An electron and a repulsive charge in a disc with a magnetic field: hypervirial bounds

In effective atomic units, H = ½(−i∇ + A)² + 1/r acts in the 2D continuum region r < 12, with ψ = 0 at r = 12. The vector potential A_φ = 0.025r describes a uniform field B = 0.05. States go as e^(imφ). Use moments of the density to locate E, the lowest level with m = −3, and its force on the wall at r = R = 12, meaning −∂E/∂R at fixed potential. Levels are counted within that sector.

Bounds, including intermediate ones, are rounded outwards (lower ones down, upper ones up), and the e at which the search starts is rounded down. Gaps come from the printed numbers.

Here ½(m/r + A_φ)² = 4.5/r² − 0.075 + 0.0003125r². With r = 12x and e = 288E, u = √r × (radial function) obeys −u″ + Qu = eu, where Q = (35/4)/x² + 24/x − 108/5 + (324/25)x². Let ∫u² dx = 1 and w = u′(1)². For g(0) = 0, the commutator with g∂ + ∂g gives ⟨Dg⟩ = g(1)w, where Dg = ½g‴ + 2(e − Q)g′ − Q′g. So
  g = x: w = 2e − 24⟨1/x⟩ + 216/5 − (1296/25)⟨x²⟩
  g = x²: w = 4e⟨x⟩ − (35/2)⟨1/x⟩ − 72 + (432/5)⟨x⟩ − (1944/25)⟨x³⟩
  g = x³: w = 6e⟨x²⟩ − 32 − 120⟨x⟩ + (648/5)⟨x²⟩ − (2592/25)⟨x⁴⟩
  g = x⁴: w = 8e⟨x³⟩ − (81/2)⟨x⟩ − 168⟨x²⟩ + (864/5)⟨x³⟩ − (648/5)⟨x⁵⟩
  g = x⁵: w = 10e⟨x⁴⟩ − 40⟨x²⟩ − 216⟨x³⟩ + 216⟨x⁴⟩ − (3888/25)⟨x⁶⟩
  g = x⁶: w = 12e⟨x⁵⟩ − (55/2)⟨x³⟩ − 264⟨x⁴⟩ + (1296/5)⟨x⁵⟩ − (4536/25)⟨x⁷⟩
  g = x⁷: w = 14e⟨x⁶⟩ − 312⟨x⁵⟩ + (1512/5)⟨x⁶⟩ − (5184/25)⟨x⁸⟩
  g = x⁸: w = 16e⟨x⁷⟩ + (91/2)⟨x⁵⟩ − 360⟨x⁶⟩ + (1728/5)⟨x⁷⟩ − (5832/25)⟨x⁹⟩
If Dg > 0 inside and g(1) ≤ 0, the two sides have opposite signs, so no level has that e. Dg is linear in e, so checking two energies excludes all between. The windows below are placed knowing the levels, from local-energy bounds.

Since 1/r − 0.075 + 0.0003125r² ≥ 0.0531, and the lowest level without it is at least 0.1413, E ≥ 0.1944. The search therefore starts at e = 55.

g = 10x − 14x² − 292x³ + 1537x⁴ − 3324x⁵ + 3646x⁶ − 1997x⁷ + 434x⁸ has g(1) = 0 and
  x·Dg = e(20x − 56x² − 1752x³ + 12296x⁴ − 33240x⁵ + 43752x⁶ − 27958x⁷ + 6944x⁸) + 5 + 10784x − (284181/10)x² − (818088/5)x³ + (22110031/25)x⁴ − (41256336/25)x⁵ + 1388659x⁶ − (6079608/25)x⁷ − (12788496/25)x⁸ + (10352448/25)x⁹ − (2531088/25)x¹⁰.
At e = 55 that is 5 + 11884x − (314981/10)x² − (1299888/5)x³ + (39017031/25)x⁴ − (86961336/25)x⁵ + 3795019x⁶ − (44521858/25)x⁷ − (3240496/25)x⁸ + (10352448/25)x⁹ − (2531088/25)x¹⁰, which stays above 3.8 on 0 < x < 1, coming closest near x = 0.50.
At e = 57 that is 5 + 11924x − (316101/10)x² − (1317408/5)x³ + (39631831/25)x⁴ − (88623336/25)x⁵ + 3882523x⁶ − (45919758/25)x⁷ − (2893296/25)x⁸ + (10352448/25)x⁹ − (2531088/25)x¹⁰, which stays above 0.49 on 0 < x < 1, coming closest near x = 0.74.
This excludes 55 ≤ e ≤ 57.

g = 17x − 207x² + 1075x³ − 3034x⁴ + 4960x⁵ − 4671x⁶ + 2346x⁷ − 486x⁸ has g(1) = 0 and
  x·Dg = e(34x − 828x² + 6450x³ − 24272x⁴ + 49600x⁵ − 56052x⁶ + 32844x⁷ − 7776x⁸) + 6429/2 − (93808/5)x − (120039/5)x² + (11243768/25)x³ − (72554319/50)x⁴ + 2193048x⁵ − (7857909/5)x⁶ + (565056/5)x⁷ + (16988616/25)x⁸ − (12161664/25)x⁹ + (2834352/25)x¹⁰.
At e = 78 that is 6429/2 − (80548/5)x − (442959/5)x² + (23821268/25)x³ − (167215119/50)x⁴ + 6061848x⁵ − (29718189/5)x⁶ + (13374216/5)x⁷ + (1825416/25)x⁸ − (12161664/25)x⁹ + (2834352/25)x¹⁰, which stays above 0.63 on 0 < x < 1, coming closest near x = 0.59.
At e = 90 that is 6429/2 − (78508/5)x − (492639/5)x² + (25756268/25)x³ − (181778319/50)x⁴ + 6657048x⁵ − (33081309/5)x⁶ + (15344856/5)x⁷ − (507384/25)x⁸ − (12161664/25)x⁹ + (2834352/25)x¹⁰, which stays above 0.92 on 0 < x < 1, coming closest near x = 0.53.
This excludes 78 ≤ e ≤ 90.

Local-energy bounds show that the lowest level is the only one between e = 57 and 78, with the next Δ ≈ 62.1 higher. For each degree of g, linear programs extend chains of excluded windows inwards from those two values until the steps become small, each aimed part of the way to the known level and checked exactly. On what is left, any g with g(1) = 1 puts w between the extremes of Dg.
degree | new windows | e ≥ | e ≤ | gap/Δ | w ≥ | w ≤ | seconds
4 | 0 | 57 | 78 | 0.34 | 93 | 138 | 0.06
6 | 0 | 57 | 78 | 0.34 | 95 | 137 | 0.08
8 | 8 | 57.5 | 65.6 | 0.13 | 97 | 113 | 0.2
10 | 11 | 61.5 | 63.8 | 0.037 | 104.6 | 109.0 | 0.4
12 | 13 | 61.90 | 62.10 | 0.0032 | 105.37 | 105.74 | 0.6
14 | 13 | 62.017 | 62.029 | 1.9e-4 | 105.586 | 105.608 | 0.8
16 | 12 | 62.02166 | 62.02235 | 1.1e-5 | 105.5948 | 105.5962 | 1
The best of these give 0.2153529 ≤ E ≤ 0.2153554, and the force w/(2R³) = w/3456 lies between 0.03055405 and 0.03055446.

The eigenfunction has e ≈ 62.0, ⟨1/x⟩ ≈ 1.495, ⟨x⟩ ≈ 0.6942 and ⟨x²⟩ ≈ 0.4971 (uncertified), so the first relation reads w ≈ 124.0 − 35.9 + 43.2 − 25.8 ≈ 106.